Closed-form bounds for a C₂₂H₁₆ hydrocarbon with four hexagons in the Hubbard model

The molecule is C₂₂H₁₆, with the SMILES C=C1C=CC(=CC2=CC3=CC4=CC=CC=C4C=C3C=C2)C=C1. Its 22 carbons, numbered in that order, have one π orbital each, and the 25 bonds are 1–2–…–20, 21–22, 2–22, 5–21, 7–20, 9–18 and 11–16. The Hamiltonian is H = −t Σ hᵢⱼ + U Σ nᵢ↑nᵢ↓, where hᵢⱼ = Σσ (c†ᵢσ cⱼσ + h.c.) hops along a bond. Here t = 1 and U = 4, so energies are in units of t.

We bracket E₀, the lowest energy of this finite lattice model with 22 π electrons, from the bond graph and its spectrum. Working figures are rounded, while bounds come from interval arithmetic.

Bounds are rounded outwards (lower ones down, upper ones up), and working figures to the nearest. Gaps and percentages come from the printed bounds.

The graph is bipartite, with the 11 atoms 1, 3, 5, 7, 9, 11, 13, 15, 17, 19 and 22 on one sublattice and 11 on the other, so by Lieb's theorem the ground state has spin 0. Its adjacency matrix A has no zero eigenvalues, and the eigenvalues are ±x, where y = x² solves y¹¹ − 25y¹⁰ + 265y⁹ − … − 16 = 0. So x = 2.437, 2.223, 2.033, 1.661, 1.414, 1.350, 1.060, 1 (twice), 0.482 and 0.224. Dropping the repulsion gives E₀ ≥ −2Σx ≥ −29.769.

At half filling the repulsion equals 2Σ(nᵢ − 1)². Give each atom all of its repulsion and half of each hop. Its d neighbours act as one orbital with hopping √d/2, so that star's lowest energy is 1 − √(1 + d). With one of degree 1, 14 of degree 2 and seven of degree 3, E₀ ≥ −0.4143 − 14×0.7321 − 7×1.0000 = −17.6637.

Langer and Mattis's bound splits H − 22 by spin, into two copies of Tσ + Σsᵢ(nᵢσ − ½), where Tσ is one spin's hopping and sᵢ = 2nᵢ,−σ − 1 = ±1 is conserved. With s the diagonal matrix of those signs, each is at least −½tr√(A² + 1 − (As + sA)). Changing sign on one sublattice reverses only the last term, so by concavity it can be dropped:
E₀ ≥ 22 − tr√(A² + 1) ≈ 22 − 2(2.634 + 2.438 + 2.266 + 1.939 + 1.732 + 1.680 + 1.457 + 2×1.414 + 1.110 + 1.025) = −16.218, and the certified bound is E₀ ≥ −16.218.

Counting closed walks avoids the eigenvalues. From tr A² = 50, Jensen's inequality gives E₀ ≥ 22 − 22√(25/11 + 1) ≥ −17.800. The graph has 25 bonds, 35 two-bond paths, 46 three-bond paths, seven three-armed stars and four 6-cycles, so tr A⁴ = 2×25 + 4×35 = 190 and tr A⁶ = 2×25 + 12×35 + 6×46 + 12×7 + 12×4 = 878. The Gauss rule with these moments of y = x² has nodes at the roots of 70y² − 409y + 325, 0.9486 and 4.8942, with weights 14.6171 and 7.3829. It can only overestimate √(y + 1), whose fourth derivative is negative, so E₀ ≥ −16.329, which recovers 93% of the 1.582 that Jensen lost.

For upper bounds, let the two spins fill the negative levels of −A with opposite staggered potentials ±Δ. At Δ = 1.5, with ω = √(x² + Δ²), each eigenvalue ±x contributes −x²/ω to the hopping energy and Δ/ω to the total staggered moment.

x | eigenvalues | ω | x²/ω | Δ/ω
2.437 | 2 | 2.862 | 2.075 | 0.524
2.223 | 2 | 2.682 | 1.843 | 0.559
2.033 | 2 | 2.526 | 1.636 | 0.594
1.661 | 2 | 2.238 | 1.233 | 0.670
1.414 | 2 | 2.061 | 0.970 | 0.728
1.350 | 2 | 2.018 | 0.903 | 0.743
1.060 | 2 | 1.837 | 0.612 | 0.817
1.000 | 4 | 1.803 | 0.555 | 0.832
0.482 | 2 | 1.576 | 0.147 | 0.952
0.224 | 2 | 1.517 | 0.033 | 0.989

The hopping energy is −21.124, and the moment per atom is m = 0.7491. Each atom's double occupancy is (1 − mᵢ²)/4, and uneven moments only lower the total, so this spin-density wave's repulsion is at most 22(1 − m²) ≈ 9.655, and E₀ ≤ −11.468. A self-consistent unrestricted determinant reaches −11.527, with |n↑ − n↓| = 0.89 (1), 0.79 (6), 0.78 (8, 10, 17), 0.77 (3, 4, 12, 15, 19, 20, 21, 22), 0.76 (13, 14) and 0.67 (2, 5, 7, 9, 11, 16, 18) on the atoms in brackets.

The free determinant Φ can also be mixed with Σ(nᵢ↑ − ½)(nᵢ↓ − ½)Φ. Φ's bond orders pᵢⱼ = (sign A)ᵢⱼ are 0.740 (1–2), 0.463 (2–3), 0.800 (3–4), 0.484 (4–5), 0.656 (5–6), 0.494 (6–7), 0.636 (7–8), 0.509 (7–20), 0.559 (8–9), 0.597 (9–10), 0.475 (9–18), 0.605 (10–11), 0.536 (11–12), 0.485 (11–16), 0.735 (12–13), 0.588 (13–14), 0.733 (14–15), 0.541 (15–16), 0.596 (16–17), 0.621 (17–18), 0.518 (18–19) and 0.765 (19–20) up to symmetry. Before rounding, they have Σp⁴ = 3.951 over all pairs and Σp³ = 5.822 over bonds. By Wick's theorem the new state has norm² v = (22 + 2×3.951)/16 = 1.869, and lies (29.768 + 2×5.822)/(4v) = 5.539 above Φ. This two-state mixture has about −7.768 + 2.7695 − √(2.7695² + 16v), and gives E₀ ≤ −11.128.

A product of singlets puts the six-electron ground state on the hexagons {2, 3, 4, 5, 21, 22}, {7, 8, 9, 18, 19, 20} and {11, 12, 13, 14, 15, 16} (at most −3.6687 each), and leaves one electron on each of atoms 1, 6, 10 and 17. The other seven bonds average to zero, so E₀ ≤ −11.006.

With the unrestricted determinant, −16.218 ≤ E₀ ≤ −11.527, a gap of 41% of that state's binding energy from separate atoms. Redoing the closed-form constructions at other U, with Δ retuned (to 0, the free determinant, for U ≤ 1), gives:

U | E₀ ≥ | ≤ spin-density wave | ≤ two-state mixture | ≤ product of singlets | gap to the best of these
0.5 | −27.215 | −27.018 | −27.101 | −21.825 | 0.42%
1 | −25.007 | −24.268 | −24.587 | −19.803 | 1.7%
2 | −21.370 | −18.815 | −19.890 | −16.228 | 7.4%
8 | −10.525 | −6.106 | 5.720 | −6.144 | 71%
16 | −5.924 | −3.106 | 38.954 | −3.180 | 86%